Rydberg blockade on a king's graph with vacancies (53 atoms), at detuning Δ = 4

53 atoms sit on a square grid of spacing 1 (dots are empty):
  1  2  3  4  5  6  7  8
  9 10 11 12  . 13 14 15
 16 17 18 19 20  . 21 22
  . 23 24  . 25 26 27 28
 29 30 31 32 33 34  . 35
  . 36  . 37  .  .  . 38
  . 39 40 41 42 43 44 45
 46 47 48 49 50 51 52 53
A radius of 1.6 blockades 137 pairs. No such pair may be doubly excited. In units of half the Rabi frequency, H = −Σ σˣᵢ − Δk on the allowed configurations, where k counts excited atoms and Δ = 4. Bound the lowest energy E₀.

Bounds, including those on Hψ/ψ, ⟨k⟩ and the cliques' levels, are rounded outwards (lower ones down, upper ones up). Widths come from the printed bounds.

Keeping the blockade only inside the cliques {1,2,9,10}, {3,4,11,12}, {5,6,13}, {7,8,14,15}, {16}, {17,18,23,24}, {19,20}, {21,22,27,28}, {25,26,33,34}, {29,30,36}, {31,32,37}, {35,38}, {39,46,47}, {40,41,48,49}, {42,43,50,51}, {44,45,52,53} enlarges the space, which can only lower the energy. Each clique is then a superatom whose drive grows as √size, with lowest level −(4 + √(16 + 4×4))/2 > −4.829, −(4 + √(16 + 4×3))/2 > −4.646, −(4 + √(16 + 4×2))/2 > −4.45 and −(4 + √(16 + 4×1))/2 > −4.237, so E₀ ≥ −9×4.829 − 4×4.646 − 2×4.45 − 4.237 = −75.182. Keeping it inside the larger parts {1…26} and {27…53}, with 14,166 and 38,131 states, certified diagonalization gives E₀ ≥ −35.284 − 39.690 = −74.974.

Off-diagonal elements are ≤ 0, so E₀ ≥ min Hψ/ψ for any ψ > 0 (Barta). The N(k) configurations with k excitations leave at most F(k) atoms free to be excited. Take ψ = 1.2ᵏ. Then Hψ/ψ (last column) is lowest for an excited set that leaves the most free:
k | N | F | −k/1.2 − 4k − 1.2F ≥
0 | 1 | 53 | −63.6
1 | 53 | 50 | −64.84
2 | 1241 | 47 | −66.07
3 | 16,961 | 44 | −67.3
4 | 150,663 | 40 | −67.34
5 | 917,176 | 37 | −68.57
6 | 3,934,396 | 34 | −69.8
7 | 12,055,126 | 30 | −69.84
8 | 26,494,476 | 27 | −71.07
9 | 41,652,475 | 25 | −73.5
10 | 46,439,503 | 22 | −74.74
11 | 36,177,722 | 19 | −75.97
12 | 19,229,125 | 16 | −77.2
13 | 6,704,613 | 12 | −77.24
14 | 1,430,594 | 8 | −77.27
15 | 162,676 | 4 | −77.3
16 | 6912 | 0 | −77.34
So this ψ gives E₀ ≥ −77.34. From above, ψ = 4.6ᵏ weights the rows by N×21.16ᵏ, mostly k = 13 (3.8%), k = 14 (17.2%), k = 15 (41.3%) and k = 16 (37.1%). The unrounded weights give ⟨k⟩ ≥ 15.106, so E₀ ≤ −(4 + 2/4.6)⟨k⟩ ≤ −66.99.

Now let ψ be any function of k. Barta gives E₀ ≥ −77.15 if every ratio r(k) = ψ(k+1)/ψ(k) has F(k)r(k) ≤ 77.15 − 4k − k/r(k−1). Rounding each down:
  r(0) = 77.15/53 → 1.455
  r(1) = (77.15 − 4 − 1/1.455)/50 → 1.449
  r(2) = (77.15 − 8 − 2/1.449)/47 → 1.441
  r(3) = (77.15 − 12 − 3/1.441)/44 → 1.433
  then 1.458, 1.451, 1.441, 1.476, 1.471, 1.401, 1.364, 1.32, 1.253, 1.231, 1.222, 1.218
and finally 77.15 − 64 − 16/1.218 ≈ 0.014 ≥ 0. This is a tridiagonal eigenproblem with squared off-diagonals (k+1)F(k) = 53, 100, 141, 176, 200, 222, 238, 240, 243, 250, 242, 228, 208, 168, 120, 64. Rayleigh's upper bound replaces F(k) by its mean (k+1)N(k+1)/N(k), giving 53, 93.7, 123, 142, 152, 154, 150, 141, 127, 111, 94.3, 76.5, 58.9, 41.8, 25.6, 10.9.

Barta's and Rayleigh's bounds, each optimized separately, with parameters counted after symmetry and widths relative to the 3.05 that driving provably gains below −64:
  ψ(k), from the two tridiagonal eigenvalues (16 parameters): [−77.15, −67.05], 331%
The larger parts do better from below, and narrow that to [−74.974, −67.05], 260%.

Elsewhere ψ(k) gives [−11.38, −10.29] at Δ = −4, [−29.83, −23.06] at Δ = 0, [−51.11, −39.47] at Δ = 2 and [−323.17, −320.54] at Δ = 20. For large Δ the ends approach −16Δ − 64/Δ and −16Δ − 10.9/Δ.